Delsarte–Yudin bounds for 13 particles on the sphere S⁴ with the soft-core repulsion 1/(1 + (r/1.2)³)

N = 13 classical particles lie on the unit sphere in ℝ⁵, and r is the chord between two. The energy E sums 1/(1 + (r/1.2)³) over all 78 pairs, and E₀ is its minimum. Particles may coincide.

Bounds, including those on the energy's second difference in N, are rounded outwards (lower ones down, upper ones up). Gaps and the slack on the trial come from the printed bounds, and shares of the slack are rounded so that they add up.

Write 1/(1 + (r/1.2)³) as f(t), with t = x·y = 1 − r²/2. The zonal polynomials of S⁴ are P₁ = t, P₂ = (5t² − 1)/4, P₃ = (7t³ − 3t)/4, P₄ = (21t⁴ − 14t² + 1)/8, P₅ = (33t⁵ − 30t³ + 5t)/8, … By the addition theorem, each structure factor S_k = 1 + (2/13) Σ_pairs P_k(t) is a sum of squares. For h = Σ c_k P_k,
E = 84.5 c₀ − 6.5 h(1) + Σ_pairs (f − h) + 6.5 Σ_(k≥1) c_k S_k,
so E₀ ≥ 84.5 c₀ − 6.5 h(1) if h ≤ f and c₁, c₂, … ≥ 0. Numerically f = 0.429 + 0.398 P₁ + 0.195 P₂ + 0.0466 P₃ − 0.0131 P₄ − 0.0226 P₅ − 0.0158 P₆ + … The negative P₄ term rules out h = f.

Linear programs find h, and interval arithmetic proves h ≤ f. The dual optimum (uncertified) gives a particle w partners at each contact point t, and its first negative S_k shows the least degree worth trying next.
degree | t (w) with w ≥ 0.01 | f(t) | lower bound | next S_k ≤ −0.002 (k ≤ 20) | seconds
1 | −0.083 (12) | 0.352 | 27.41 | S₂ = −1.9 | 0.04
2 | −1 (1.6), 0.055 (10.4) | 0.178, 0.399 | 28.880 | S₃ = −0.99 | 0.06
3 | −1 (1.3), 0 (10.4), 1 (0.3) | 0.178, 0.379, 1 | 29.087 | – | 0.06

The best of 300 descents has, numerically, 2 kinds of site (8 + 5). Its pairs lie at t = −0.809 (×5), −0.803 (×8), −0.347 (×4), 0 (×40), 0.150 (×8), 0.309 (×5), 0.327 (×8), where f = 0.2007, 0.2015, 0.2810, 0.3792, 0.4379, 0.5154, 0.5250 (at the unrounded t). Its S_k start 0, 0.0036, 0, 2.0, 1.3, 0.38. Its verified energy gives 29.087 ≤ E₀ ≤ 29.191. Random positions average 33.425, so the correlation energy (the amount that the upper bound saves) is 4.234. Relative to the correlation energy, the gap is 42% at degree 1, 7.3% at 2 and 2.5% at 3.

A short certificate is exactly
h = 0.42109 + 0.378 P₁ + 0.1677 P₂ + 0.0332 P₃,
with h ≤ f proved on 21 subintervals. It has h(1) = 0.99999 against f(1) = 1, so E₀ ≥ 29.082. Its slack on the trial is 0.109. From unrounded values, S₂ supplies 3.7% of that. The table shares out the rest, assigning the trial's pairs to the nearest local minimum of f − h.
t | P₁, P₂, P₃ | f | h | pairs | share of slack
−1 | −1, 1, −1 | 0.17763 | 0.17759 | 13 | 9.4%
−0.0004 | −0.0004, −0.25, 0.0003 | 0.37910 | 0.37902 | 65 | 86.9%
1 | 1, 1, 1 | 1.00000 | 0.99999 | 0 | 0%

The same h gives E₀ ≥ 0.210545N² − 0.499995N for every N.
N | lower | upper
11 | 19.9760 | 20.0418
12 | 24.3185 | 24.4018
13 | 29.082 | 29.191
14 | 34.266 | 34.429
15 | 39.872 | 40.075
With the best bounds for 13, this puts E₀(14) − 2E₀(13) + E₀(12) between 0.20 and 0.66.